A Landau-level droplet of seven bosons at L = 35 with V₀, V₂ and V₄ repulsion: bounds from smaller clusters

Seven bosons in the plane are restricted to one Landau level, with orbitals of angular momentum 0, 1, 2, … and total angular momentum L = 35, which leaves 3,539 states. A pair of relative angular momentum m (even) has the energy V_m = 1 at m = 0, 0.5 at m = 2, 0.25 at m = 4 and 0 beyond. Bound the least interaction energy E.

Bounds are rounded outwards (lower ones down, upper ones up), the certificate's constant down, and the first term of each S(x) up. Gaps come from the printed numbers.

The energy is Σ V_m n_m, where n_m ≥ 0 is the mean number of pairs with that m, so conditions on the n_m bound it from below. The m of the 21 pairs sum to 7/2 times the part of L that isn't in the centre of mass, so Σ m n_m ≤ 7·35/2 = 122.5, a mean m ≤ 35/6. The optimum, on the convex hull of V_m, is n₂ = 0.875 and n₆ = 20.125, with V₂ = 0.5 and V₆ = 0, so E ≥ 0.875·0.5 + 20.125·0 → 0.43.

The guiding-centre structure factor at wave number √x is a mean square. Averaged over directions, that says S(x) = 3.5 exp(x/2) + Σ n_m L_m(x) ≥ 0, with Laguerre's L_m. With the first term rounded up, that optimum has S(0.6) ≈ 4.73 + 0.875·(−0.020) + 20.125·(−0.543) ≈ −6.2. Imposing it at 19 points up to x = 5 gives 3.41, at n₀ ≈ 3.41, n₆ ≈ 15.68, n₁₂ ≈ 0.450, n₁₄ ≈ 0.798 and n₁₈ ≈ 0.658 (rounded afterwards). The rounded certificate is V_m ≥ 0.4754 − 0.0318 m + 0.49 L_m(0.5) + 0.0196 L_m(0.6) + 0.0149 L_m(4) for m = 0, 2, …, 34, so E ≥ 21·0.4754 − 0.0318·122.5 − 0.49·4.5 − 0.0196·4.73 − 0.0149·25.87 ≥ 3.40. The unrounded certificate, which isn't printed, proves the stronger 3.41.

Clusters give another bound. Let e_k(M) be the least energy of k particles with angular momentum M. Any k of the seven have the same energy per pair as the whole, and a mean internal M ≤ 35(k − 1)/6, so the lower convex hull of e_k over all M ≤ 35 bounds that energy. Only M near the mean are listed, but the hull also takes in the others, bounded by diagonalization or by the hull for k − 1.
k = 3, mean M ≤ 35/3: for M = 7 to 16, e₃ ≥ 1.1249, 0.8437, 0.5856, 0.5856, 0.5833, 0.2267, 0.2267, 0.2267, 0.0532, 0.0532. The hull rests on M = 9 and 12, so E ≥ (21/3)·[(1/9)·0.5856 + (8/9)·0.2267] ≥ 1.86.
k = 4, mean M ≤ 35/2: for M = 13 to 22, e₄ ≥ 1.669, 1.4866, 1.2941, 1.0911, 1.0911, 0.9792, 0.9094, 0.6552, 0.6552, 0.5991. The hull rests on M = 16 and 20, so E ≥ (21/6)·[(5/8)·1.0911 + (3/8)·0.6552] ≥ 3.24.
k = 5, mean M ≤ 70/3: for M = 19 to 28, e₅ ≥ 2.6041, 2.301, 2.2453, 2.1522, 1.9758, 1.8462, 1.694, 1.6693, 1.6146, 1.4301. The hull rests on M = 20 and 25, so E ≥ (21/10)·[(1/3)·2.301 + (2/3)·1.694] ≥ 3.98.

From above, the best single configuration, in the orbitals 1³ 8⁴ (exponents are occupations), has n₀, n₂, …, n₁₄ ≈ 3.10, 6.82, 1.16, 4.40, 2.75, 0.46, 0.51, 0.63 and, from all its unrounded n_m, E ≤ 6.80. Diagonalization gives 1.84, 4.41, 2.53, 5.09, 3.16, 1.55, 1.21, 0.85 and E ≤ 4.69.
bound | largest matrix | E ≥ | gap/4.69 | time
pairs | 1 | 0.43 | 91% | –
pairs and S(x) | 1 | 3.41 | 27% | 7 ms
k = 3 | 30 | 1.86 | 60% | 10 ms
k = 4 | 206 | 3.24 | 31% | 50 ms
k = 5 | 1115 | 3.98 | 15% | 1 s

For L = 32 to 37, the best of these methods, rerun at each L (reaching k = 6, 5, 5, 5, 5 and 5, with clusters capped at 1,600 states), put E in [4.87, 5.17], [4.32, 5.01], [4.15, 4.95], [3.98, 4.69], [3.81, 4.56], [3.64, 4.40].